Bound states of a network with three attractive vertices and four leads

The wires are AB, AC, BM, CD, CE, DL, EF, EH, FG, GJ, HI, IK, KL, KM of length 1. Half-infinite leads start at A, B, C and G. A continuous ψ has the energy ∫ψ′² + Σαψ(vertex)², with α = −1 at H; α = −1/2 at F and I; α = 0 at B, C, E and J; α = 1 at D, K and M; α = 2 at G; α = 3 at A and L. Count the levels λ = −κ² below the continuum, and bound them.

Bounds on λ and κ are rounded outwards (lower ones down, upper ones up), and for the supersolution κ coth κℓ is rounded down and κ/sinh κℓ up. Percentages and factors come from the printed bounds, and are rounded up.

For given vertex values, named after the vertices, the least energy is approached with ψ linear on the wires and nearly constant on the leads:

5A² + 2B² + 3C² + 3D² + 3E² + 3F²/2 + 4G² + H² + 3I²/2 + J² + 4K² + 5L² + 3M² − 2AB − 2AC − 2BM − 2CD − 2CE − 2DL − 2EF − 2EH − 2FG − 2GJ − 2HI − 2IK − 2KL − 2KM
= (J − G)² + 3(G − F/3)² + (7/6)(F − 6E/7)² + 5(A − B/5 − C/5)² + (9/5)(B − C/9 − 5M/9)² + 3(D − C/3 − L/3)² + (15/7)(E − 7C/15 − 7H/15)² + (8/15)(H − 7C/8 − 15I/8)² − (3/8)(I + 7C/3 + 8K/3)² + (14/3)(L − C/14 − 3K/14)² + (226/63)(C + 285K/452 − 7M/226)² + (13631/2712)(K − 2522M/13631)² + (30928/13631)M².

With one negative square, there is exactly one negative level.

Cutting every wire at its midpoint lowers all levels, and forcing ψ = 0 at a vertex's neighbours raises the lowest. Either way, each attractive vertex is left at the centre of a star, whose κ solves one equation.

vertex | cut star | pinned star
F, I | κ[2 tanh(κ/2)] = 1/2, κ ≤ 0.723 | unbound: Σ1/ℓ = 2 ≥ 1/2
H | κ[2 tanh(κ/2)] = 1, κ ≤ 1.044 | unbound: Σ1/ℓ = 2 ≥ 1

So λ₁ ≥ −1.09. No pinned star binds, though the network does.

For given vertex values, the least energy plus κ²∫ψ² is a quadratic form. Its matrix Q has the diagonal α + κ×(leads) + Σκ coth κℓ and the off-diagonals −κ/sinh κℓ. At κ = 0.45, (κ coth κℓ, κ/sinh κℓ) is (1.066, 0.968) for ℓ = 1. Rounded down and applied to (4, 5, 16, 7, 46, 33, 9, 101, 72, 9, 20, 6, 8), Q gives

A: 5.582×4 − 0.968×(5 + 16) = 2
B: 2.582×5 − 0.968×(4 + 8) = 1.294
C: 3.648×16 − 0.968×(4 + 7 + 46) = 3.192
D: 3.132×7 − 0.968×(16 + 6) = 0.628
E: 3.198×46 − 0.968×(16 + 33 + 101) = 1.908
F: 1.632×33 − 0.968×(46 + 9) = 0.616
G: 4.582×9 − 0.968×(33 + 9) = 0.582
H: 1.132×101 − 0.968×(46 + 72) = 0.108
I: 1.632×72 − 0.968×(101 + 20) = 0.376
J: 1.066×9 − 0.968×9 = 0.882
K: 4.198×20 − 0.968×(72 + 6 + 8) = 0.712
L: 5.132×6 − 0.968×(7 + 20) = 4.656
M: 3.132×8 − 0.968×(5 + 20) = 0.856

Such a positive vector with no negative row (a supersolution) makes Q positive semidefinite, so λ₁ ≥ −0.2025. In general Q has one negative pivot for each level below −κ². Take the pivots from A to M.

At κ = 0.432 they are 5.55, 2.39, 3.44, 2.85, 2.88, 1.30, 3.83, 0.700, 0.279, 0.784, 0.705, 2.82, 0.227, and at 0.431 the negative one is M's −0.057, so −0.18663 ≤ λ₁ ≤ −0.18576.

Against that upper bound, κ² of the deepest cut star overstates the binding energy by at most a factor of 5.9, and the supersolution, with κ set just above the numerical ground state's, overstates it by at most 9.1%.

With R the inverse of the zero-energy form's matrix, changing one α by −1/Rᵥᵥ makes that form singular, and a level passes through zero.

vertex | α | Rᵥᵥ | the count becomes
A | 3 | 0.24363 | 2 for α < about −1.10
B | 0 | 0.6914 | 2 for α < about −1.45
C | 0 | 0.3611 | 2 for α < about −2.77
D | 1 | 0.3975 | 2 for α < about −1.52
E | 0 | −0.2309 | 0 for α ≥ about 4.33
F | −1/2 | 0.6875 | 2 for α < about −1.95
G | 2 | 792/1933 | 2 for α < −349/792 ≈ −0.441
H | −1 | −2.361 | 0 for α ≥ about −0.576
I | −1/2 | −1598/1933 | 0 for α ≥ 567/799 ≈ 0.710
J | 0 | 1.410 | 2 for α < about −0.709
K | 1 | 0.2140 | 2 for α < about −3.67
L | 3 | 0.2219 | 2 for α < about −1.51
M | 1 | 0.4407 | 2 for α < about −1.27